Which solvable potential comes closest to a sum of two powers?

In the continuum in three dimensions, H = −∇² + V(r) (ħ = 1, mass ½), with V(r) = r² − 0.2/√r. With n radial nodes, bound the levels (n = 0, ℓ = 3), (n = 1, ℓ = 2), (n = 0, ℓ = 6) and (n = 2, ℓ = 3) by pointwise comparison with solvable potentials. Errors, in brackets, are relative to the kinetic energy.

Bounds are rounded outwards (lower ones down, upper ones up). Errors and the gap come from the printed numbers.

Let U be V plus the centrifugal term. If U − W ≥ c everywhere, min–max puts each level above c plus W's level, and U − W ≤ c puts it below. Each c is proved in interval arithmetic, for rounded parameters. Only some of the forms tried are listed. On each side the last is the best, leaving aside any that barely improves on a simpler one. Errors are measured from the middle of the node count's interval.

For n = 0, ℓ = 3, U = r² − 0.2/√r + 12/r², and a validated node count gives 8.857466 < E < 8.857467, with a kinetic energy near 4.52.
- The pseudoharmonic form, W = s(s − 1)/r² + b²r², has the level b(4n + 2s + 1). With s = 3.98 and b = 1: W = 11.8604/r² + r² and U − W ≥ −0.10653, tightest at r ≈ 2.0. Adding 1·8.96 ≈ 8.96000 gives E ≥ 8.8534 (0.090%).
- The Pöschl–Teller form, W = α²s(s − 1)/sinh²(αr) − α²b(b + 1) sech²(αr), has the level −α²(b − s − 2n)² if b > s + 2n. With α = 0.022, s = 3.99 and b = 2073: W = 0.0057741684/sinh²(0.022r) − 2080.910568 sech²(0.022r) and U − W ≥ 2080.76503, tightest at r ≈ 2.3. Adding −(0.022·2069.01)² ≈ −2071.908352 gives E ≥ 8.85667 (0.018%).
- Oscillator, with s = 4 and b = 1.01: W = 12/r² + 1.0201r² and U − W ≤ −0.2083, tightest at r ≈ 1.4. Adding 1.01·9 ≈ 9.0900 gives E ≤ 8.882 (0.54%).
- From above, the search found no gain from moving s away from 4 in the oscillator form.
The gap is 0.56%. This is how far the two best curves lie from U:
r | 1.1 | 1.5 | 2 | 2.6 | 3.1
probability inside r | 2% | 13% | 47% | 86% | 98%
Pöschl–Teller, below | 0.0063 | 0.0008 | 0.0001 | 0.0002 | 0.0023
oscillator, above | 0.0067 | 0.0002 | 0.0135 | 0.0516 | 0.0985

For n = 1, ℓ = 2, U = r² − 0.2/√r + 6/r², and a validated node count gives 10.85473 < E < 10.85474, with a kinetic energy near 5.52.
- Pseudoharmonic, with s = 2.98 and b = 1: W = 5.9004/r² + r² and U − W ≥ −0.1193, tightest at r ≈ 1.6. Adding 1·10.96 ≈ 10.9600 gives E ≥ 10.840 (0.27%).
- Pöschl–Teller, with α = 0.025, s = 2.99 and b = 1607: W = 0.0037188125/sinh²(0.025r) − 1615.035 sech²(0.025r) and U − W ≥ 1614.87515, tightest at r ≈ 2.7. Adding −(0.025·1602.01)² ≈ −1604.02253 gives E ≥ 10.8526 (0.039%).
- Oscillator, with s = 3 and b = 1.01: W = 6/r² + 1.0201r² and U − W ≤ −0.2083, tightest at r ≈ 1.4. Adding 1.01·11 ≈ 11.1100 gives E ≤ 10.902 (0.86%).

For n = 0, ℓ = 6, U = r² − 0.2/√r + 42/r², and a validated node count gives 14.87647 < E < 14.87648, with a kinetic energy near 7.52.
- Pseudoharmonic, with s = 6.98 and b = 1: W = 41.7404/r² + r² and U − W ≥ −0.08663, tightest at r ≈ 3.0. Adding 1·14.96 ≈ 14.96000 gives E ≥ 14.8733 (0.042%).
- Pöschl–Teller, with α = 0.017, s = 6.99 and b = 3468: W = 0.0121004589/sinh²(0.017r) − 3476.812188 sech²(0.017r) and U − W ≥ 3476.68751, tightest at r ≈ 2.8. Adding −(0.017·3461.01)² ≈ −3461.81257 gives E ≥ 14.8749 (0.021%).
- Oscillator, with s = 7 and b = 1.01: W = 42/r² + 1.0201r² and U − W ≤ −0.2083, tightest at r ≈ 1.4. Adding 1.01·15 ≈ 15.1500 gives E ≤ 14.942 (0.87%).
- The trigonometric Rosen–Morse form, W = s(s − 1)α²/sin²(αr) − bα cot(αr), has the level −b²/(2n + 2s)² + α²(n + s)² inside a wall at π/α. With α = 0.44, s = 8.78 and b = 29.3: W = 13.22450624/sin²(0.44r) − 12.892 cot(0.44r) and U − W ≤ 2.7672, tightest at r ≈ 2.2 and 3.2. Adding 3.8632² − (29.3/17.56)² ≈ 12.1402 gives E ≤ 14.908 (0.42%).

For n = 2, ℓ = 3, U = r² − 0.2/√r + 12/r², and a validated node count gives 16.86819 < E < 16.86820, with a kinetic energy near 8.52.
- Pseudoharmonic, with s = 3.98 and b = 1: W = 11.8604/r² + r² and U − W ≥ −0.1066, tightest at r ≈ 2.0. Adding 1·16.96 ≈ 16.9600 gives E ≥ 16.853 (0.18%).
- Pöschl–Teller, with α = 0.017, s = 3.99 and b = 3470: W = 0.0034477989/sinh²(0.017r) − 3480.82293 sech²(0.017r) and U − W ≥ 3480.67837, tightest at r ≈ 3.1. Adding −(0.017·3462.01)² ≈ −3463.81333 gives E ≥ 16.8650 (0.038%).
- Trigonometric Rosen–Morse, with α = 0.5, s = 5.45 and b = 19.8: W = 6.063125/sin²(0.5r) − 9.9 cot(0.5r) and U − W ≤ 5.084, tightest at r ≈ 1.3 and 3.6. Adding 3.725² − (19.8/14.9)² ≈ 12.110 gives E ≤ 17.20 (3.9%).
- Oscillator, with s = 4 and b = 1.01: W = 12/r² + 1.0201r² and U − W ≤ −0.2083, tightest at r ≈ 1.4. Adding 1.01·17 ≈ 17.1700 gives E ≤ 16.962 (1.1%).

By these comparisons, the step from (n = 0, ℓ = 3) up to (n = 1, ℓ = 2) is between 1.970 and 2.046, which proves their order.